Pairing of 11 active spin-½ fermions in an evenly spaced ladder of 10-fold levels: quasi-spin bounds

The model keeps seven levels at ε = 0, 1, 2, 3, 4, 5, 6 (in model units), with room for 5, 5, 5, 5, 5, 5, 5 time-reversed pairs. Of the 11 spin-½ fermions, one in level 6 stays unpaired (seniority 1), and its fixed energy 5 is left out. With p_j pairs in level j, and S₊ = Σ S_j₊ creating a pair in any state,
H = 2 p₂ + 4 p₃ + 6 p₄ + 8 p₅ + 10 p₆ + 12 p₇ − G S₊S₋, G = 0.2.
Bound the lowest energy E in this sector.

Bounds are rounded outwards (lower ones down, upper ones up), and the terms that go into them to the safe side. Gaps come from the printed numbers, unless stated otherwise.

Blocking leaves Ω = 5, 5, 5, 5, 5, 4, 5 places for 5 pairs. The levels are quasi-spins 5/2, 5/2, 5/2, 5/2, 5/2, 2, 5/2, with S_j₊S_j₋ = p_j(Ω_j − p_j + 1). The Fermi sea p = (5, 0, 0, 0, 0, 0, 0) gives E ≤ 0 − 0.2·(5·1) = −1. The total quasi-spin is ≤ 17, so its Casimir gives S₊S₋ ≤ 5·30 = 150 and E ≥ 0 − 0.2·150 = −30. The state φ that attains 150 fills each level to 5/34, and has energy (5/34)·200 − 30 ≤ −0.58.

Cooper pairs as bosons. Since p_j ≥ S_j₊S_j₋/Ω_j, Cauchy–Schwarz shows that each pair has at least the energy z, for any z < 0 with G Σ Ω_j/(2ε_j − z) ≤ 1. At z = −3.033 that sum is 0.2·(5/3.033 + 5/5.033 + 5/7.033 + 5/9.033 + 5/11.033 + 4/13.033 + 5/15.033) < 1, so E ≥ 5·(−3.033) ≥ −15.17.

Two-level pieces. Write H as a sum of six pieces, each with one step of the spectrum and a share of G, so that E is at least the sum of their minima. With q pairs above level k, a piece is tridiagonal in q, for two quasi-spins that Perron–Frobenius makes maximal.
k | piece | quasi-spins | q | lowest ≥
1 | 2 q − 0.058 S₊S₋ | 5/2, 29/2 | 0 to 5 | −1.990
2 | 2 q − 0.058 S₊S₋ | 5, 12 | 0 to 5 | −3.870
3 | 2 q − 0.046 S₊S₋ | 15/2, 19/2 | 0 to 5 | −3.814
4 | 2 q − 0.03 S₊S₋ | 10, 7 | 0 to 5 | −2.891
5 | 2 q − 0.006 S₊S₋ | 25/2, 9/2 | 0 to 5 | −0.647
6 | 2 q − 0.002 S₊S₋ | 29/2, 5/2 | 0 to 5 | −0.252
Piece 1 has diagonal (−0.29, −0.146, 0.23, 0.838, 1.678, 2.75) and off-diagonal −0.058·(√145, √448, 27, √832, 25). Shifted by 1.990, its pivots are 1.70, 1.56, 1.25, 0.869, 0.449, 0.055 > 0.
Piece 2 has diagonal (−1.74, −1.016, −0.06, 1.128, 2.548, 4.2) and off-diagonal −0.058·(√720, √1288, √1584, √1512, √1000). Shifted by 3.870, its pivots are 2.13, 1.72, 1.29, 0.856, 0.473, 0.95 > 0.
Piece 3 has diagonal (−2.53, −1.082, 0.55, 2.366, 4.366, 6.55) and off-diagonal −0.046·(√1045, √1728, √1989, √1792, √1125). Shifted by 3.814, its pivots are 1.28, 1.01, 0.743, 0.518, 0.854, 7.6 > 0.
Summing all six, E ≥ −13.47.

Cauchy–Schwarz. With weights w = 0.243, 0.192, 0.182, 0.134, 0.105, 0.07, 0.074 of sum 1, S₊S₋ ≤ Σ S_j₊S_j₋/w_j, so H ≥ Σ f_j(p_j) with convex f_j:
f₁ = −(0.2/0.243) p(6 − p), increments −4.12, −2.47, −0.82, 0.82, 2.47
f₂ = 2 p − (0.2/0.192) p(6 − p), increments −3.21, −1.13, 0.96, 3.04, 5.13
f₃ = 4 p − (0.2/0.182) p(6 − p), increments −1.49, 0.70, 2.90, 5.10, 7.30
f₄ = 6 p − (0.2/0.134) p(6 − p), increments −1.46, 1.52, 4.51, 7.49, 10.48
f₅ = 8 p − (0.2/0.105) p(6 − p), increments −1.52, 2.29, 6.10, 9.90, 13.71
f₆ = 10 p − (0.2/0.07) p(5 − p), increments −1.43, 4.29, 10.00, 15.71
f₇ = 12 p − (0.2/0.074) p(6 − p), increments −1.51, 3.89, 9.30, 14.70, 20.11
The 5 smallest increments end at −1.51 (next: −1.49) and give p = (2, 1, 0, 0, 1, 0, 1), so E ≥ −6.585 − 3.209 + 0 + 0 − 1.524 + 0 − 1.514 ≥ −12.84.

Barta. No off-diagonal element of H is positive, so E is at least the least local energy Hψ/ψ of any ψ > 0. With the amplitude Π x_j^p_j on each placement of the 5 pairs, Hψ/ψ = Σ 2ε_j p_j − G[5 + (Σ p_j/x_j)(Σ (Ω_j − p_j) x_j)]. For x = 1, 0.603, 0.431, 0.336, 0.275, 0.233, 0.202, the five lowest of the 461 fillings p and the highest are
(0, 0, 5, 0, 0, 0, 0): 20 − 0.2·(5 + 11.601·13.012) ≥ −11.20
(5, 0, 0, 0, 0, 0, 0): 0 − 0.2·(5 + 5·10.167) ≥ −11.17
(0, 0, 0, 0, 5, 0, 0): 40 − 0.2·(5 + 18.182·13.792) ≥ −11.16
(0, 5, 0, 0, 0, 0, 0): 10 − 0.2·(5 + 8.292·12.152) ≥ −11.16
(0, 0, 0, 5, 0, 0, 0): 30 − 0.2·(5 + 14.88096·13.487) ≥ −11.14
(2, 0, 0, 0, 0, 0, 3): 36 − 0.2·(5 + 16.852·12.561) ≥ −7.34
So E ≥ −11.20.

The projected BCS state (S₁₊ + 0.63 S₂₊ + 0.43 S₃₊ + 0.33 S₄₊ + 0.26 S₅₊ + 0.22 S₆₊ + 0.18 S₇₊)⁵|blocked⟩/5! has a squared norm of about 248, the t⁵ coefficient of (1 + t)⁵ (1 + 0.3969 t)⁵ (1 + 0.1849 t)⁵ (1 + 0.1089 t)⁵ (1 + 0.0676 t)⁵ (1 + 0.0484 t)⁴ (1 + 0.0324 t)⁵. It has ⟨p⟩ ≈ 2.29, 1.20, 0.623, 0.382, 0.243, 0.140, 0.119 and, from unrounded values, Σ 2ε_j⟨p_j⟩ ≤ 11.9553 and ⟨S₊S₋⟩ ≥ 109.8045, so E ≤ 11.9553 − 0.2·109.8045 ≤ −10.005. Barta's least and greatest local energies Hψ/ψ for a converged ψ > 0 (461 components, 30 ms) give −10.017 ≤ E ≤ −10.016, with ⟨p⟩ ≈ 2.30, 1.20, 0.633, 0.373, 0.241, 0.134, 0.123. That upper bound is a gain of 9.016 on the sea, of which this projected state misses 0.12%.

The column G = 0.2 gives the gap from each lower bound above to −10.016, as a share of that gain. The other two use their own gains, and retuned, unrounded bounds.
method | G = 0.05 | G = 0.2 | G = 0.8 | time
Casimir | 6033% | 222% | 30% | <1 ms
bosons | 10% | 57% | 18% | 0.2 s
two-level pieces | 459% | 38% | 1.9% | 0.2 s
Cauchy–Schwarz | 1.3% | 31% | 18% | 80 ms
Barta | 297% | 13% | 0.39% | 60 ms